Delsarte–Yudin bounds for 121 pure states on ℂP⁶ with the Riesz repulsion 1/r⁵

N = 121 pure states of a system with 7 levels act as classical particles. Unit vectors x and y have the distance r = √(1 − |⟨x,y⟩|²). The energy E sums 1/r⁵ over all 7260 pairs, and E₀ is its minimum.

Bounds are rounded outwards (lower ones down, upper ones up). Gaps come from the printed bounds.

With t = |⟨x,y⟩|², a pair has f(t) = 1/(1 − t)^(5/2). The zonal polynomials of ℂP⁶ are P₁ = (7t − 1)/6, P₂ = (36t² − 16t + 1)/21, P₃ = (165t³ − 135t² + 27t − 1)/56, P₄ = (715t⁴ − 880t³ + 330t² − 40t + 1)/126, … By the addition theorem, each structure factor S_k = 1 + (2/121) Σ_pairs P_k(t) is a sum of squares. For h = Σ c_k P_k,
E = 7320.5 c₀ − 60.5 h(1) + Σ_pairs (f − h) + 60.5 Σ_(k≥1) c_k S_k,
so E₀ ≥ 7320.5 c₀ − 60.5 h(1) if h ≤ f and c₁, c₂, … ≥ 0.

Where should h touch f? The uniform moments are ⟨t^j⟩ = 1/7, 1/28, 1/84, … If S₁ to S_m vanished, a particle's 120 partners would have Σ t^j = 121⟨t^j⟩ − 1 = 114/7, 93/28, 37/84, … up to j = m. Rule m, the Gauss or Radau quadrature for these sums, puts w partners at each root t of a polynomial. As f's derivatives are nonnegative, its Hermite interpolant there is an h ≤ f. Each has c_k ≥ 0, and proves E₀ ≥ 60.5 Σ w f. The last column is the rule's own 1 + Σ w P_(m+1)(t), which no real configuration can make negative. All entries are calculated from the unrounded t and w.
m | polynomial | t (w) | f(t) | lower bound | S_(m+1)
1 | 140t − 19 | 0.136 (120) | 1.440 | 10454 | −1.9
2 | t(152t − 31) | 0 (40.15), 0.204 (79.85) | 1.000, 1.769 | 10973.4 | 0.70
At m = 3, 864t² + 8t − 25 has a root outside (0, 1). Rule 2 has S₄ = 1.5, S₅ = 0.66, S₆ = 1.1, S₇ = 0.97, S₈ = 1.0, and nothing negative up to k = 14, so by duality those degrees add nothing.

For an explicit h of degree 2, round the nodes to 0, 0.2, 0.2 (doubled where h is tangent). Calculated unrounded and shown to 5 decimals, f's divided differences are
order 0: 1, 1.74693, 1.74693
order 1: 3.73464, 5.45915
order 2: 8.62255
h = 1 + 3.73464t + 8.62255t(t − 0.2)
= 1 + 2.01013t + 8.62255t²
= 1.59511 + 5.00775 P₁ + 5.02982 P₂.
Here f − h = t(t − 0.2)² f⁽³⁾(ξ)/6 ≥ 0, h(1) = 11.63268 and E₀ ≥ 10973.

The best of 137 numerical descents has, numerically, 121 inequivalent sites, with t from 1×10⁻⁵ to 0.327. Its verified energy gives 10973.4 ≤ E₀ ≤ 11041.0. Random positions average 12446, so the correlation energy (the amount that the upper bound saves) is 1405. Relative to the correlation energy, the gap is 42% at degree 1 and 4.8% at 2.

Of the remaining gap of 67.6, Σ (f − h) supplies 96.1% (all shares are uncertified, and from unrounded values). Here the trial's pairs are assigned to the relaxed optimum's nearest shell in t:
r | partners, relaxed | partners, trial | share of gap
0.892 | 79.9 | 70.21 | 53.3%
1.000 | 40.1 | 49.79 | 42.8%
The S_k supply 3.9%. Forbidding P_k at degree 2 adds the last column to the relative gap. A 0 means zero within the solvers' tolerance.
k | c_k | relaxed S_k | trial S_k | share of gap | loss
1 | 5.04 | 0 | 0.00021 | 0.1% | 264%
2 | 5.11 | 0 | 0.0084 | 3.8% | 37%

No slack term can exceed the gap, so a ground state has every r ≥ 0.41 (by interval bounds on the last f − h; the trial's least is 0.820) and S₁ ≤ 67.6/(60.5c₁) ≤ 0.23.